Which excitation classes a density-matrix bound needs: singlet ScP, (6e, 9o)

The bond length is set to 2.17 Å. H is the Coulomb Hamiltonian of 6 electrons in the 9 natural orbitals of a ¹A₁ CASSCF/cc-pVDZ solution, with 15 inner orbitals (9 a₁, 3 b₁, 3 b₂) kept full. This finite model is defined by its integrals in double precision, and its lower bounds say nothing about the continuum.

Orbitals (C2v labels; main atomic weights; outer means beyond the valence shells):
1 (b₁), 2 (b₂): π; P 3p 69%, Sc 3d 28%
3 (a₁): σ; P 3p 55%, Sc 4s 29%
4 (a₁): σ*; Sc 4s 51%, P 3p 36%, non-valence 13%
5 (b₁), 6 (b₂): π*; Sc 3d 62%, P 3p 31%
7 (a₁): σ on Sc; Sc 3d 59%, P 3p 6%, non-valence 32%
8 (a₁), 9 (a₂): outer P dδ

The determinant Φ with occupations |222000000⟩ lies at −1100.3929 hartree. E is H's lowest singlet eigenvalue, in millihartree (mEh) from there, and −E will be called the correlation energy. If operators are sorted by whether each index is filled or empty in Φ, which classes tighten the lower bound?

Energy bounds are rounded outwards (lower ones down, upper ones up). The gaps and percentages that follow come from the printed numbers.

⟨H⟩ is linear in the one- and two-electron density matrices (the moments), so its minimum under conditions that every state obeys is a lower bound, here certified in interval arithmetic. The minimizing moments are called the optimum. With annihilators a, occupations n = a†a and their total N, ⟨B†B⟩ ≥ 0 for any linear combination B of monomials aa (D), a†a† (Q) or a†a (G). For aaa (T1) or a†aa (T2), the three-electron terms cancel in ⟨B†B + BB†⟩ ≥ 0. The moments are spin-invariant, and obey the sum rules ⟨X(N − 6)⟩ = ⟨XS_z⟩ = 0 for X = 1 or a†a.

Full CI (672 ¹A₁ functions) gives a state Ψ with the leading weights |222000000⟩ 0.820, |220200000⟩ 0.069, |112011000⟩ 0.022, |202002000⟩ 0.015, |022020000⟩ 0.015, |121110000⟩ 0.0081 and occupations 1.905, 1.905, 1.802, 0.176, 0.085, 0.085, 0.021, 0.010, 0.010. Ψ proves E ≤ −131.107 and is numerically exact, so a lower bound's gap to that is its own slack. DQG gives E ≥ −144.12 in 0.2 s, a gap of 13.013 mEh, or 9.9% of the correlation energy.

Write o for an annihilator on the filled orbitals 1, 2 and 3, and v for one on the empty 4, 5, 6, 7, 8 and 9. The column Φ has ⟨B†B⟩, or ⟨B†B + BB†⟩, in Φ for a monomial B on distinct spin orbitals. Moments are uncertified. Barring one class of monomials from the B of DQG gives:
class | monomials | Φ | E ≥ without it | factor on the gap
oo (D) | C(6,2) = 15 | 1 | −154.6 | ×1.81
ov (D) | 6×12 = 72 | 0 | −161.9 | ×2.37
vv (D) | C(12,2) = 66 | 0 | −158.9 | ×2.14
o†o† (Q) | C(6,2) = 15 | 0 | −146.73 | ×1.20
o†v† (Q) | 6×12 = 72 | 0 | −144.95 | ×1.06
v†v† (Q) | C(12,2) = 66 | 1 | −146.21 | ×1.16
o†o (G) | 6×6 = 36 | 0 | −162.2 | ×2.39
o†v (G) | 6×12 = 72 | 0 | −683 | ×42.4
v†o (G) | 12×6 = 72 | 1 | −676 | ×41.9
v†v (G) | 12×12 = 144 | 0 | −298.3 | ×12.8

Without ov, the optimum violates D, for example on orbitals 1 [π] and 8 [outer P dδ]. For B = a₈↑a₁↑, B†B = n₁↑n₈↑ has the mean 0.002 in Ψ, but −0.007 in that optimum.

Without o†o†, the optimum violates Q, for example on orbitals 1 [π], 3 [σ] and 4 [σ*]. Take B₁ = a†₄↑a†₄↓, B₂ = a†₃↑a†₃↓ and B₃ = a†₁↑a†₁↓.
rounded mean of | Ψ | optimum
B₁†B₁ = (1−n₄↑)(1−n₄↓) = 1 − n₄↑ − n₄↓ + n₄↑n₄↓ | 0.902 | 0.880
B₂†B₂ = (1−n₃↑)(1−n₃↓) = 1 − n₃↑ − n₃↓ + n₃↑n₃↓ | 0.083 | 0.093
B₃†B₃ = (1−n₁↑)(1−n₁↓) = 1 − n₁↑ − n₁↓ + n₁↑n₁↓ | 0.023 | 0.023
B₁†B₂ = a₄↓a₄↑a†₃↑a†₃↓ = a†₃↑a†₃↓a₄↓a₄↑ | −0.259 | −0.285
B₁†B₃ = a₄↓a₄↑a†₁↑a†₁↓ = a†₁↑a†₁↓a₄↓a₄↑ | −0.013 | −0.059
B₂†B₃ = a₃↓a₃↑a†₁↑a†₁↓ = a†₁↑a†₁↓a₃↓a₃↑ | 0.006 | −0.018
For B = B₁ + 2B₂ + 2B₃, the last column gives ⟨B†B⟩ = 0.880 + 4×0.093 + 4×0.023 − 4×0.285 − 4×0.059 − 8×0.018 = −0.176, against 0.286 in Ψ.

Without o†v, the optimum violates G, for example on orbitals 2 [π], 3 [σ], 4 [σ*] and 6 [π*]. Take B₁ = a†₆↑a₂↑, B₂ = a†₃↑a₄↑ and B₃ = a†₃↓a₄↓.
rounded mean of | Ψ | optimum
B₁†B₁ = n₂↑(1−n₆↑) = n₂↑ − n₂↑n₆↑ | 0.950 | 0.729
B₂†B₂ = (1−n₃↑)n₄↑ = n₄↑ − n₃↑n₄↑ | 0.086 | 0.209
B₃†B₃ = (1−n₃↓)n₄↓ = n₄↓ − n₃↓n₄↓ | 0.086 | 0.209
B₁†B₂ = a†₂↑a₆↑a†₃↑a₄↑ = −a†₂↑a†₃↑a₆↑a₄↑ | 0.030 | 0.373
B₁†B₃ = a†₂↑a₆↑a†₃↓a₄↓ = −a†₂↑a†₃↓a₆↑a₄↓ | 0.056 | 0.374
B₂†B₃ = a†₄↑a₃↑a†₃↓a₄↓ = −a†₃↓a†₄↑a₄↓a₃↑ | 0.006 | −0.001
For B = B₁ − B₂ − B₃, the last column gives ⟨B†B⟩ = 0.729 + 0.209 + 0.209 − 2×0.373 − 2×0.374 − 2×0.001 = −0.349, against 0.962 in Ψ.

Now add one three-index class to DQG. An eigenvalue is the least value of a condition's mean square over B with coefficients of norm 1, here at the DQG optimum (– if above −10⁻⁵).
class | monomials | Φ | eigenvalue | E ≥ | gap closed
ooo (T1) | C(6,3) = 20 | 1 | – | −144.12 | 0%
oov (T1) | C(6,2)×12 = 180 | 0 | −0.0046 | −143.89 | 1.8%
ovv (T1) | 6×C(12,2) = 396 | 0 | −0.0084 | −143.66 | 3.5%
vvv (T1) | C(12,3) = 220 | 1 | – | −144.12 | 0%
o†oo (T2) | 6×C(6,2) = 90 | 0 | – | −144.12 | 0%
o†ov (T2) | 6×6×12 = 432 | 0 | −0.0068 | −143.68 | 3.4%
o†vv (T2) | 6×C(12,2) = 396 | 1 | – | −144.12 | 0%
v†oo (T2) | 12×C(6,2) = 180 | 1 | – | −144.12 | 0%
v†ov (T2) | 12×6×12 = 864 | 0 | −0.0087 | −141.75 | 18%
v†vv (T2) | 12×C(12,2) = 792 | 0 | −0.0015 | −143.95 | 1.3%

Within v†ov, the DQG optimum violates T2, for example on orbitals 1 [π], 3 [σ], 4 [σ*] and 5 [π*]. Take B₁ = a†₄↓a₅↑a₃↑ and B₂ = a†₄↓a₄↑a₁↑ (braces are anticommutators).
rounded mean of | Ψ | DQG
{B₁†, B₁} = n₃↑(1−n₄↓)n₅↑ + (1−n₃↑)n₄↓(1−n₅↑) = n₄↓ − n₃↑n₄↓ + n₃↑n₅↑ − n₄↓n₅↑ | 0.1045 | 0.1208
{B₂†, B₂} = n₁↑n₄↑(1−n₄↓) + (1−n₁↑)(1−n₄↑)n₄↓ | 0.0116 | 0.0090
{B₁†, B₂} = [(1−n₄↓) + n₄↓]a†₃↑a†₅↑a₄↑a₁↑ = a†₃↑a†₅↑a₄↑a₁↑ | −0.0270 | −0.0367
In the last column the cross term's size exceeds the Cauchy–Schwarz limit √(0.1208×0.0090) = 0.0330. For B = B₁ + 3B₂, ⟨B†B + BB†⟩ = 0.1208 + 9×0.0090 − 6×0.0367 = −0.0184, against 0.0469 in Ψ. Alone, this 2×2 block gains next to nothing.

Two classes in the same B also bring their cross terms. The best six of the 21 pairs within T1 or T2:
pair | their separate shares | E ≥ | gap closed
o†vv with v†ov | 0% and 18% | −140.28 | 30%
v†ov with v†vv | 18% and 1.3% | −140.82 | 25%
o†ov with v†ov | 3.4% and 18% | −140.92 | 25%
o†oo with v†ov | 0% and 18% | −140.99 | 24%
o†ov with v†vv | 3.4% and 1.3% | −141.08 | 23%
v†oo with v†ov | 0% and 18% | −141.72 | 18%

Across o†vv and v†ov, the DQG optimum violates T2, for example on orbitals 2 [π], 3 [σ], 5, 6 [π*] and 9 [outer P dδ]. Take B₁ = a†₃↓a₉↑a₆↑ and B₂ = a†₅↓a₆↑a₂↑.
rounded mean of | Ψ | DQG
{B₁†, B₁} = (1−n₃↓)n₆↑n₉↑ + n₃↓(1−n₆↑)(1−n₉↑) = n₃↓ − n₃↓n₆↑ − n₃↓n₉↑ + n₆↑n₉↑ | 0.8645 | 0.8562
{B₂†, B₂} = n₂↑(1−n₅↓)n₆↑ + (1−n₂↑)n₅↓(1−n₆↑) | 0.0024 | −0.0001
{B₁†, B₂} = −[n₆↑ + (1−n₆↑)]a†₅↓a†₉↑a₃↓a₂↑ = −a†₅↓a†₉↑a₃↓a₂↑ | 0.0128 | 0.0215
The last column's −0.0001 for B₂ is already impossible, and the cross term makes it worse. For B = B₁ − 24B₂, ⟨B†B + BB†⟩ = 0.8562 − 576×0.0001 − 48×0.0215 = −0.2334, against 1.6325 in Ψ. Alone, this 2×2 block gains next to nothing.

Across v†ov and v†vv, the DQG optimum violates T2, for example on orbitals 1, 2 [π], 4 [σ*] and 5, 6 [π*]. Take B₁ = a†₅↓a₅↑a₄↑, B₂ = a†₆↓a₆↑a₄↑, B₃ = a†₄↓a₅↑a₁↑ and B₄ = a†₄↓a₆↑a₂↑, with {B₁†, B₄} = {B₂†, B₃} = 0.
rounded mean of | Ψ | DQG
{B₁†, B₁} = n₄↑n₅↑(1−n₅↓) + (1−n₄↑)(1−n₅↑)n₅↓ = n₅↓ + n₄↑n₅↑ − n₄↑n₅↓ − n₅↑n₅↓ | 0.0193 | 0.0189
{B₂†, B₂} = n₄↑n₆↑(1−n₆↓) + (1−n₄↑)(1−n₆↑)n₆↓ | 0.0193 | 0.0189
{B₃†, B₃} = n₁↑(1−n₄↓)n₅↑ + (1−n₁↑)n₄↓(1−n₅↑) | 0.0025 | 0.0024
{B₄†, B₄} = n₂↑(1−n₄↓)n₆↑ + (1−n₂↑)n₄↓(1−n₆↑) | 0.0025 | 0.0024
{B₁†, B₂} = [n₄↑ + (1−n₄↑)]a†₅↑a†₆↓a₆↑a₅↓ = a†₅↑a†₆↓a₆↑a₅↓ | −0.0047 | −0.0108
{B₁†, B₃} = −[n₅↑ + (1−n₅↑)]a†₄↑a†₄↓a₅↓a₁↑ = −a†₄↑a†₄↓a₅↓a₁↑ | 0.0000 | 0.0055
{B₂†, B₄} = −[n₆↑ + (1−n₆↑)]a†₄↑a†₄↓a₆↓a₂↑ = −a†₄↑a†₄↓a₆↓a₂↑ | 0.0000 | −0.0055
{B₃†, B₄} = [(1−n₄↓) + n₄↓]a†₁↑a†₅↑a₆↑a₂↑ = a†₁↑a†₅↑a₆↑a₂↑ | 0.0008 | 0.0008
For B = B₁ + B₂ − 2B₃ + 2B₄, the last column gives ⟨B†B + BB†⟩ = 0.0189 + 0.0189 + 4×0.0024 + 4×0.0024 − 2×0.0108 − 4×0.0055 − 4×0.0055 − 8×0.0008 = −0.0150, against 0.0428 in Ψ. Alone, this 4×4 block gives E ≥ −144.09, closing 0.2% of the gap.

From the best pair, classes are added according to the eigenvalue that they expose at the last optimum.
added | eigenvalue | spin-adapted operators | E ≥ | gap over −E | DQG gap closed | seconds
o†vv, v†ov | −0.012 | 477 | −140.28 | 7.0% | 30% | 0.7
o†oo | −0.0091 | 513 | −139.21 | 6.2% | 38% | 0.8
o†ov | −0.0066 | 675 | −138.32 | 5.5% | 45% | 1.4
v†vv | −0.0048 | 981 | −135.02 | 3.0% | 70% | 3.2
v†oo | −0.0012 | 1053 | −132.671 | 1.2% | 88% | 3.4
ooo, oov, ovv, vvv | not calculated | 1377 | −132.671 | 1.2% | 88% | 3.6

With 35% of the operators, o†vv and v†ov bring 34% of what all of T1 and T2 bring.